Moment hierarchy for the spin-1 Heisenberg model on a bond-depleted body-centred cubic lattice, J = (1, 1, 1)

Spins 1 sit on an infinite body-centred cubic lattice with 1/4 of its bonds removed. Its 3D cell has four sites (A1 to A4), and A4(−1,−1,0) is A4 shifted by (−1,−1,0) cells. Each cell's twelve bonds form three symmetry classes:
class 1, J₁ = 1: A1–A4, A1–A4(−1,−1,0), A2–A3, A2–A3(−1,−1,0) (making chains)
class 2, J₂ = 1: A1–A2, A1–A2(−1,−1,0), A3–A4(0,0,−1), A3–A4(1,1,−1) (making chains)
class 3, J₃ = 1: A1–A1(1,0,0), A2–A2(1,0,0), A3–A3(0,1,0), A4–A4(0,1,0) (making chains)
H = Σ J Sᵢ·Sⱼ counts each bond once, with ħ = 1. Bound the ground-state energy per site, e.

Bounds and proved ranges are rounded outwards (lower ends down, upper ends up), and a tiny safety margin can shift even round values. Gaps and percentages come from the printed numbers.

Let c₁, c₂, c₃ be the means of ⟨S·S⟩ over each class. Then e = c₁ + c₂ + c₃. Squares give a first bound. Their four-spin terms cancel by S×S = iS, and an unbonded pair is given its extreme S·S.
Let S be A1's spin, and L₁ the sum over A4, A4(−1,−1,0), L₂ the sum over A2, A2(−1,−1,0) and L₃ the sum over A1(1,0,0), A1(−1,0,0). For U = −7S − L₁ − L₂ − L₃ + iS×(L₁ + L₂ + L₃) and V = 7 + S·(L₁ + L₂ + L₃),
  0 ≤ U†·U + V² = 147 + 39S·L₁ + 39S·L₂ + 39S·L₃ + 3L₁² + 6L₁·L₂ + 6L₁·L₃ + 3L₂² + 6L₂·L₃ + 3L₃².
On average S·L₁ = 2c₁, S·L₂ = 2c₂, S·L₃ = 2c₃, L₁² ≤ 6, L₁·L₂ ≤ 4, L₁·L₃ ≤ 4, L₂² ≤ 6, L₂·L₃ ≤ 4 and L₃² ≤ 6, so 78c₁ + 78c₂ + 78c₃ ≥ −273.
Multiplying by 1/78 gives e ≥ −3.5000.

Any state bounds e from above. These repeat a unit along the given cell vectors, perhaps with commuting or disjoint gates on top, so that interval arithmetic can evaluate them on the infinite lattice.
optimized unit | repeated by | e ≤
eight unentangled spins | (1,1,0) (1,−1,0) (0,0,1) | −3 + 10⁻⁶
eight spins with 24 commuting gates exp(−iθSᶻSᶻ), one a bond, in local axes | (1,1,0) (1,−1,0) (0,0,1) | −3.2601
one 10-site and one 6-site cluster | (2,0,0) (0,2,0) (0,0,1) | −3.1279
one 10-site and one 6-site cluster joined by four 3-site and two 2-site gates | (2,0,0) (0,2,0) (0,0,1) | −3.1888

The matrix ⟨P†Q⟩ over any list of operators is positive semidefinite in every state. A ground state averaged over symmetries keeps its energy, so entries can be equated under translations and 8 point operations, and many vanish or coincide by spin symmetries and time reversal. Optimizing over the remaining entries, or moments, is a semidefinite program, whose dual certificate is verified in interval arithmetic. The list is centred on A1, with 1 included, and reach is the sum of an operator's sites' distances from the centre, in bonds. For example, with A1, A4, A2 as sites 0 to 2, the matrix's real part, summed over components, includes
P \ Q | S₀ | S₁ | S₂ | iS₀×S₁ | iS₀×S₂
S₀ | 2 | c₁ | c₂ | −c₁ | −c₂
S₁ | c₁ | 2 | ⟨S₁·S₂⟩ | c₁ | 0
S₂ | c₂ | ⟨S₁·S₂⟩ | 2 | 0 | c₂
iS₀×S₁ | −c₁ | c₁ | 0 | 4 − c₁ − ⟨(S₀·S₁)²⟩ | 2⟨S₁·S₂⟩ − Re⟨(S₀·S₁)(S₀·S₂)⟩
iS₀×S₂ | −c₂ | 0 | c₂ | 2⟨S₁·S₂⟩ − Re⟨(S₀·S₁)(S₀·S₂)⟩ | 4 − c₂ − ⟨(S₀·S₂)²⟩

rung | operators added (how many) | moments | e ≥ | relative gap to −3.2601 | uncertified c₁, c₂, c₃ | seconds
1 | Sᵢ to reach 1 (7) | 11 | −6.0001 | 84% | −2.00, −2.00, −2.00 | <0.1
2 | Sᵢ to reach 2 (27) | 61 | −6.0001 | 84% | −2.00, −2.00, −2.00 | <0.1
3 | Sᵢ·Sⱼ on bonds to reach 3 (36) | 224 | −6.0001 | 84% | −2.00, −2.00, −2.00 | <0.1
4 | Sᵢ×Sⱼ on bonds to reach 1 (6) | 224 | −3.5353 | 8.4% | −1.18, −1.18, −1.18 | <0.1
5 | rank-2 SᵢSⱼ on bonds to reach 1 (6) | 224 | −3.5353 | 8.4% | −1.18, −1.18, −1.18 | <0.1
6 | products of spins two steps apart to reach 2 (105) | 1107 | −3.3958 | 4.2% | −1.13, −1.13, −1.13 | 0.6
7 | three-spin products to reach 2 (60) | 1254 | −3.3877 | 3.9% | −1.13, −1.13, −1.13 | 1
8 | Sᵢ to reach 3 (75); Sᵢ·Sⱼ on bonds to reach 5 (126); Sᵢ×Sⱼ on bonds to reach 3 (36); rank-2 SᵢSⱼ on bonds to reach 3 (36) | 4046 | −3.3449 | 2.6% | −1.11, −1.12, −1.11 | 13
Rank 2 is the symmetric traceless part of the tensor product, and pairs two steps apart get all three products. Three-spin products live on connected triples, as Sᵢ(Sⱼ·Sₖ) and Sᵢ·(Sⱼ×Sₖ). The levels of a six-arm star require 2c₁ + 2c₂ + 2c₃ ≥ −7, but rungs 1, 2, 3, 4 and 5 have −12.00, −12.00, −12.00, −7.08 and −7.08. Rung 6 has −6.78.

Starting from rung 7's −3.3877, each group of operators is either dropped or extended by one shell, and the extensions' gains were used to choose rung 8:
operators | e ≥ if dropped | next reach (how many) | moments | e ≥ if extended
Sᵢ | −3.5230 | 3 (75) | 2232 | −3.3538
Sᵢ·Sⱼ on bonds | −3.3999 | 5 (126) | 2634 | −3.3875
Sᵢ×Sⱼ on bonds | −3.4382 | 3 (36) | 2051 | −3.3557
rank-2 SᵢSⱼ on bonds | −3.3877 | 3 (36) | 2051 | −3.3877
products of spins two steps apart | −3.5001 | not run | – | –
three-spin products | −3.3958 | not run | – | –
Dropping Sᵢ costs most, 0.1353 or 106% of that rung's gap. Of the extensions that were run, that of Sᵢ gains most, 0.0339 or 27% of that rung's gap. Adding Sᵢ×Sⱼ on bonds gained 2.4648 at first, but only 0.0505 of that is lost by dropping them now.

Rung 8 raises the −3.5000 worked out above to −3.3449, with a separate certificate that isn't printed. So −3.3449 ≤ e ≤ −3.2601, which is 0.2601 to 0.3449 below the unentangled state's −3. Quantum Monte Carlo on 1600 sites at temperature 1/20 gives an uncertified −3.2957 ± 0.0003, 58% of the way from the lower bound to the upper. Minimizing and maximizing a mean under rung 7 and e ≤ −3.2601 bounds it too.
symmetry-averaged mean | rung 8, uncertified | best trial state | proved range
c₁ | −1.113 | −1.087 | −1.297 to −0.869
c₂ | −1.118 | −1.087 | −1.299 to −0.877
c₃ | −1.114 | −1.087 | −1.297 to −0.870
S·S on A1–A2(−1,0,0) (2 steps) | 0.939 | not run | ≥ 0.665
S·S on A1–A4(−1,0,0) (2 steps) | 0.938 | not run | ≥ 0.680
S·S on A1–A1(0,1,0) (3 steps) | −0.933 | not run | −1.326 to −0.314
S·S on A1–A3(−1,0,0) (3 steps) | −0.931 | not run | not run
S·S on A1–A2(0,1,0) (4 steps) | 0.925 | not run | not run

At other values of J₂, rung 7 and a state with commuting gates, its repeating unit and angles chosen afresh for each row, give these bounds, beside the rung's uncertified means:
J₂ | e ≥ | e ≤ | relative gap | c₁ | c₂ | c₃ | S·S on A1–A2(−1,0,0)
0.25 | −2.6036 | −2.4922 | 4.5% | −1.19 | −0.92 | −1.19 | 0.87
0.5 | −2.8469 | −2.7360 | 4.1% | −1.17 | −1.02 | −1.17 | 0.92
0.75 | −3.1103 | −2.9928 | 3.9% | −1.15 | −1.08 | −1.15 | 0.94
1.25 | −3.6756 | −3.5356 | 4.0% | −1.11 | −1.17 | −1.11 | 0.95
1.5 | −3.9719 | −3.8177 | 4.0% | −1.09 | −1.20 | −1.09 | 0.94
2 | −4.5835 | −4.3970 | 4.2% | −1.05 | −1.24 | −1.05 | 0.93